How low can the lattice energy of rigid-ion NaVF₆ be, over all crystal structures?

Ions are modelled as classical hard spheres with central point charges: Na⁺ of radius 1 Å, V⁵⁺ of radius 0.45 Å and F⁻ of radius 1.35 Å. Two ions that don't overlap have the energy Z_i Z_j/r, with r in Å, so the unit is e²/(4πε₀ Å), about 14.4 eV. The radii only define a model, which needn't reproduce a real compound. Bound E₀, the infimum of the Ewald energy per formula unit over all periodic arrangements with the composition NaVF₆, at any density and with any cell.

Bounds are rounded outwards (lower ones down, upper ones up). Gaps come from the printed bounds.

Onsager spreads each charge over its ion's surface. By Newton's theorem no pair energy changes, and the total with the self-energies Z²/(2R) is a nonnegative field energy. So E₀ ≥ −(1/1 + 25/0.45 + 6/1.35)/2 ≈ −(1 + 55.5556 + 4.4444)/2 ≥ −30.5. Shells of like sign may overlap, since that only lowers their repulsion. So the cations' shells can grow by δ if the anions' shrink by δ. The best δ solves 1/(1 + δ)² + 25/(0.45 + δ)² = 6/(1.35 − δ)², and δ = 0.76 gives E₀ ≥ −(1/1.76 + 25/1.21 + 6/0.59)/2 ≈ −(0.5682 + 20.6612 + 10.1695)/2 ≥ −15.70.

The contact distances are Na–Na 2, Na–V 1.45, Na–F 2.35, V–V 0.9, V–F 1.8, F–F 2.7, and the radius ratios are 0.74 and 0.33. Each structure type (or its antitype) below has its free parameters tuned within a range and is shrunk until ions touch. Only the nearest shells are listed.
type | F around Na | F around V | touching, to 0.5% | volume (Å³) | E, at most
NaSbF₆ | 6 at 2.35, 24 at 4.67 | 6 at 1.91, 24 at 4.87 | Na–F, F–F | 155 | −11.06
The first is Fm-3m with a = 8.523, Na at (1/2, 1/2, 1/2), V at (0, 0, 0), F at (0.224, 0, 0).
The NaSbF₆ type lies 4.64 above the better smearing bound. No shells overlap in it, so all of that is field energy.

More generally, replace each pair energy by a smooth h_ij(r) that is no larger beyond contact. If the matrix of Fourier transforms ĥ_ij(k) is positive semidefinite, the sum of h over all pairs and self-pairs is a sum of squares over k, so E₀ ≥ −[h_NaNa(0) + h_VV(0) + 6h_FF(0)]/2. A semidefinite program takes h_ij as a Gaussian-smoothed pair energy plus a polynomial in r² times a Gaussian, and interval arithmetic verifies it. Its dual is the relaxed optimum, a set of neighbour shells (uncertified, and counted only above 0.02 neighbours) that no crystal need have. Gaps are relative to the best lattice energy found.
method | F touching Na | F touching V | h_NaNa(0), h_VV(0), h_FF(0) | lower bound | gap | seconds (per Gaussian width)
ionic radii | – | – | 1.0000, 55.5556, 0.7407 | −30.5 | 176% | –
shifted radii | – | – | 0.568, 20.661, 1.695 | −15.70 | 42% | –
degree 3 | 0 | 7.81 | 0.477, 14.472, 1.646 | −12.42 | 12% | 0.2
degree 7 | 1.5 | 7.36 | 0.441, 14.390, 1.601 | −12.22 | 10% | 0.99
degree 15 | 1.46 | 7.32 | 0.437, 14.384, 1.596 | −12.20 | 10% | 3.1
degree 23 | 1.46 | 7.32 | 0.437, 14.380, 1.596 | −12.20 | 10% | 5.5
So −12.20 ≤ E₀ ≤ −11.06.

nearest shells | relaxed optimum | NaSbF₆ type
Na around Na | – | 12 at 6.03, 6 at 8.52
V around Na | 0.63 at 4.46, 1.93 at 5.64 | 6 at 4.26, 8 at 7.38
F around Na | 1.46 at 2.35, 5.32 at 4.62 | 6 at 2.35, 24 at 4.67
V around V | 3.34 at 3.92, 12.4 at 5.07 | 12 at 6.03, 6 at 8.52
F around V | 7.32 at 1.80, 32.5 at 4.09 | 6 at 1.91, 24 at 4.87
F around F | 11.1 at 2.70, 18.7 at 4.29 | 4 at 2.70, 4 at 3.33
Without the hard cores between like charges, the bound falls to −14.19, and the optimum has F–F pairs at 1.54.